A ground-state bootstrap for a spin-½ chain with XZ and YY terms

Each site n ∈ ℤ has a spin ½, with Pauli matrices Xₙ, Yₙ, Zₙ, and

H = Σₙ [−XₙZₙ₊₁ + 1.5 YₙYₙ₊₁].

Without a trial state, bound ⟨YₙYₙ₊₁⟩ and the energy per site, e, in every translation-invariant ground state.

Bounds are rounded outwards (lower ones down, upper ones up). Widths and percentages come from the printed bounds.

A ground state is stationary and no local operator A can lower its energy, so ⟨[H, A]⟩ = 0 and ⟨A†[H, A]⟩ ≥ 0. Here

[H, Xₙ] = 2i(−Xₙ₋₁Yₙ − 1.5Yₙ₋₁Zₙ − 1.5ZₙYₙ₊₁),
[H, Yₙ] = 2i(Xₙ₋₁Xₙ − ZₙZₙ₊₁),
[H, Zₙ] = 2i(1.5Yₙ₋₁Xₙ + 1.5XₙYₙ₊₁ + YₙZₙ₊₁).

A semidefinite program over locally translation-invariant density matrices on three spins gives only ⟨YₙYₙ₊₁⟩ ≥ −1. Each line adds one equation, or the real part of one inequality, rescaled and with its strings translated to the origin. It was picked for its gain and brevity, from up to 12 violated ones tried at that step. Its value at the previous optimum and the program's new bound follow. Any last steps that gained almost nothing are left out.
- A = 2Y₁ − 2Y₂ + iX₁X₂: ⟨18X₁Z₂ + Y₁Y₂ − 8Z₁X₂ + 4X₁X₃⟩ ≥ 4 (was −1.00), and now ⟨YₙYₙ₊₁⟩ ≥ −0.981.

Starting afresh from ⟨YₙYₙ₊₁⟩ ≤ 1:
- A = Z₂ − iY₁X₂: ⟨2X₁Z₂ − 6Y₁Y₂ − 3Y₁Y₃⟩ ≥ 3 (was −9.00), and now ⟨YₙYₙ₊₁⟩ ≤ 0.053.
- A = X₁Z₂ − 2Z₁X₂: ⟨2X₁Z₂ − 15Y₁Y₂ + 12Y₁Y₃⟩ ≥ 0 (was −10.89), and now ⟨YₙYₙ₊₁⟩ ≤ −0.133.
- A = 2Z₂ − 2iY₁X₂ + iZ₁Y₂: ⟨3X₁Z₂ − 27Y₁Y₂ − 6Z₁X₂ − 12Y₁Y₃ + 4Z₁Z₃⟩ ≥ 12 (was 9.57), and now ⟨YₙYₙ₊₁⟩ ≤ −0.176.
- A = X₁ + 2Z₂ − 2iY₁X₂: ⟨3X₁Z₂ − 27Y₁Y₂ − 6Z₁X₂ + 4X₁X₃ − 12Y₁Y₃⟩ ≥ 12 (was 11.58), and now ⟨YₙYₙ₊₁⟩ ≤ −0.179.

Starting afresh from e ≤ 1.781:
- A = Z₂ − iY₁X₂: ⟨2X₁Z₂ − 6Y₁Y₂ − 3Y₁Y₃⟩ ≥ 3 (was −8.34), and now e ≤ 0.001.
- A = 2Y₂ − 2iX₁X₂ − iZ₁Z₂: ⟨18X₁Z₂ − 11Y₁Y₂ − 4Z₁X₂ + 12Y₁Y₃ + 4Z₁Z₃⟩ ≥ 8 (was −11.42), and now e ≤ −0.699.
- A = 2Z₁ − iX₁Y₂ − iY₁Z₂: ⟨13X₁Z₂ − 20Y₁Y₂ + 10Z₁X₂ − 2X₁X₃ − 6Y₁Y₃ − 2Z₁Z₃⟩ ≥ 10 (was 5.51), and now e ≤ −0.720.

The state may be averaged over complex conjugation and over the Pauli strings that commute with H, which settles many equations. With the remaining ones that fit the window (for single strings A within it), and the inequalities of all A on k adjacent spins, the bounds are as follows. Widths are those of e, relative to the estimate |e| ≈ 1.66214 from the trial state below.

spins | k | equations | ⟨YₙYₙ₊₁⟩ | e | width / |e| | time
3 | 2 | 0 | −0.978 to −0.233 | −1.781 to −0.833 | 57% | 0.06 s
4 | 3 | 6 | −0.917 to −0.433 | −1.781 to −1.179 | 36% | 0.1 s
5 | 4 | 18 | −0.905 to −0.554 | −1.699 to −1.333 | 22% | 2 s
6 | 4 | 96 | −0.903 to −0.605 | −1.699 to −1.423 | 17% | 4 s

A matrix-product state of bond dimension 32 has ⟨YₙYₙ₊₁⟩ = −0.8978 and proves e ≤ −1.66214. On six spins:

conditions | ⟨YₙYₙ₊₁⟩
equations only | −0.949 to 0.949
equations, k = 1 | −0.949 to 0.154
equations, k = 2 | −0.943 to −0.275
equations, k = 3 | −0.906 to −0.546
equations, k = 4 | −0.903 to −0.605
e ≤ −1.66214 only | −0.954 to −0.755
equations, k = 4, e ≤ −1.66214 | −0.903 to −0.830

The interval from commutators, of width 0.298, is 1.5 times wider than the one from the trial energy, of width 0.199. On six spins positivity alone gives e ≥ −1.699, and commutators add nothing to these digits. Without a trial state, the best bounds are −0.903 ≤ ⟨YₙYₙ₊₁⟩ ≤ −0.605 and −1.699 ≤ e ≤ −1.423. They come from the first table's row for six spins. The programs' certificates are not printed.